Local-energy lower bounds in the M = 0⁺ sector of charges −3, −1, +5 with masses 2, 1, 12 in a plane

Particles 1, 2 and 3 have charges −3, −1, +5 and masses 2, 1, 12, and move in a continuous plane, with 1/r potentials. With ħ = 1,
H = p₁²/4 + p₂²/2 + p₃²/24 − 15/r₁ − 5/r₂ + 3/r₁₂,
where r₁ and r₂ are measured from particle 3 and p₃ = −p₁ − p₂.
The M = 0⁺ sector has angular momentum 0 and even parity under reflection. Its continuum starts at E∞ = −771.42857142…, the 1s energy of the pair (1, 3), whose reduced mass is 12/7. Bound the bottom E₁ of its spectrum from below without knowing any higher level, with gaps relative to the binding energy B = E∞ − E₁.

Bounds and the final range are rounded outwards (lower ends down, upper ends up). Gaps come from the printed numbers.

Barta's inequality. Take φ = exp(−S), which needn't be normalizable. Writing ψ = φf gives ⟨H⟩ = ∫ |φ|² Σᵢ|∇ᵢf|²/(2mᵢ) + ⟨Hφ/φ⟩, so E₁ is at least the infimum of the local energy Hφ/φ = V + Σᵢ(ΔᵢS − |∇ᵢS|²)/(2mᵢ). The poles of the potential V cancel if S's slope in each distance is exactly that pair's reduced mass times its attraction, divided by ½ (in a plane), here (12/7) × 15/0.5, (12/13) × 5/0.5 and −(2/3) × 3/0.5. That gives S₀ = (360/7)r₁ + (120/13)r₂ − 4r₁₂ and, with θᵢ the angle at particle i,
Hφ/φ = −75492/91 + (720/7) cos θ₁ + (480/13) cos θ₂ − (3600/91) cos θ₃.
This is least on a straight line, since a stationary triangle would need all three cosines' coefficients to share a strict sign. With particle 1, 2 or 3 in the middle it is −12156/13, −73092/91 or −59172/91, so E₁ ≥ −12156/13. Dropping the repulsion and p₃² gives −950, which is worse. From above, 111 Hylleraas terms give E₁ ≤ −779.468, which sets the scale B ≈ 8.039.

Cubic corrections. Take S = S₀ + P/(ℓ² + r₁² + r₂²) with ℓ = 0.03, where the cubic P leaves those slopes unchanged wherever two particles meet. Hφ/φ is concave in P, so the best P solves a convex problem. Its terms were dropped one at a time, always the one least missed on a sample of triangles. The table admits them in the reverse order, and gives the best bound so far:
term added | E₁ ≥ | gap/B
r₂(r₁² − r₁₂²) | −12156/13 | 19
r₁₂² | −895 | 14
r₁³ | −831.4 | 6.5
[r₁r₂(r₁ + r₂ − r₁₂) + r₁₂(r₁² + r₂²)/2] | −821 | 5.2
r₁(r₂² − r₁₂²) | −818.7 | 4.9
r₁₂³ | −817.9 | 4.8
r₂³ | −809.8 | 3.8
r₂² | −803.2 | 3.0
r₁² | −799.7 | 2.5
r₁₂(r₁² − r₂²) | −798.7 | 2.4
With all the terms, ℓ = 0.009 gives −807.6, ℓ = 0.08 gives −807.6 and ℓ = 0.2 gives −830.5.

Certificates. Clearing denominators turns Hφ/φ − E into a polynomial of degree 11, and its Bernstein coefficients are checked to be nonnegative on boxes of size and shape that cover all triangles, however large. With P's coefficients rounded, which can cost a little,
P = 0.055r₁₂² − 2.7r₁³ − 2r₂(r₁² − r₁₂²) proves E₁ ≥ −832.4;
P = 0.125r₁² + 0.0571r₂² + 0.0111r₁₂² − 5.5r₁³ − 1.89r₂³ − 1.23r₁₂³ − 1.94r₁(r₂² − r₁₂²) − 3.59r₂(r₁² − r₁₂²) + 3.09[r₁r₂(r₁ + r₂ − r₁₂) + r₁₂(r₁² + r₂²)/2] proves E₁ ≥ −799.7. On a few triangles, the local energy of S₀ compares as follows with that for the last P, whose three parts use the unrounded slopes:
r₁, r₂, r₁₂ | Hφ/φ for S₀ | S's three slopes | V | terms linear in S | quadratic term | Hφ/φ
0.01, 0.02, 0.03 | −650 | 52.0, 10.8, −1.88 | −1650 | 1767 | −738 | −621
0.01, 0.05, 0.06 | −650 | 51.3, 8.22, 0.111 | −1550 | 1547 | −772 | −775
0.02, 0.01, 0.01 | −803 | 50.2, 9.67, −2.93 | −950.0 | 1029.6 | −787.2 | −707.6
0.02, 0.1, 0.1 | −787 | 50.8, 6.68, 0.847 | −770.0 | 765.5 | −787.8 | −792.3
0.03, 0.04, 0.05 | −738 | 48.6, 9.20, −0.406 | −565 | 529 | −725 | −761
0.04, 0.05, 0.01 | −935 | 48.8, 9.00, −2.97 | −175.0 | 252.7 | −826.2 | −748.5
0.05, 0.02, 0.04 | −772 | 46.2, 10.3, −1.40 | −475 | 524 | −683 | −634
0.06, 0.08, 0.1 | −738 | 46.8, 8.84, 0.281 | −283 | 249 | −688 | −722

What holds the cubic bound down at ℓ = 0.03. The dual optimum (uncertified) is a distribution over the triangles where Hφ/φ is least. Each row merges nearby triangles and shows the heaviest:
weight | r₁, r₂, r₁₂
43% | infinitely large, as ≈ 0 : 1.00 : 1.00 (flat)
37% | 0.0183, 0.0577, 0.0694
7% | infinitely large, as 1.00 : 1.00 : ≈ 0 (flat)
6% | 0.0142, 0.0142, ≈ 0 (flat)
6% | 0.0053, 0.0417, 0.0364 (flat)
1% | all others

Higher degrees. Take S = S₀ + P/(ℓ² + r₁² + r₂²)ⁿ, with P of degree 2n + 1 and ℓ from a coarse scan:
n | coefficients | ℓ | E₁ ≥ | gap/B | seconds
1 | 10 | 0.03 | −798.7 | 2.4 | 3
2 | 40 | 0.03 | −782.04 | 0.32 | 10
3 | 98 | 0.05 | −780.028 | 0.070 | 60
So −780.028 ≤ E₁ ≤ −779.468. The binding energy lies between 8.039 and 8.600.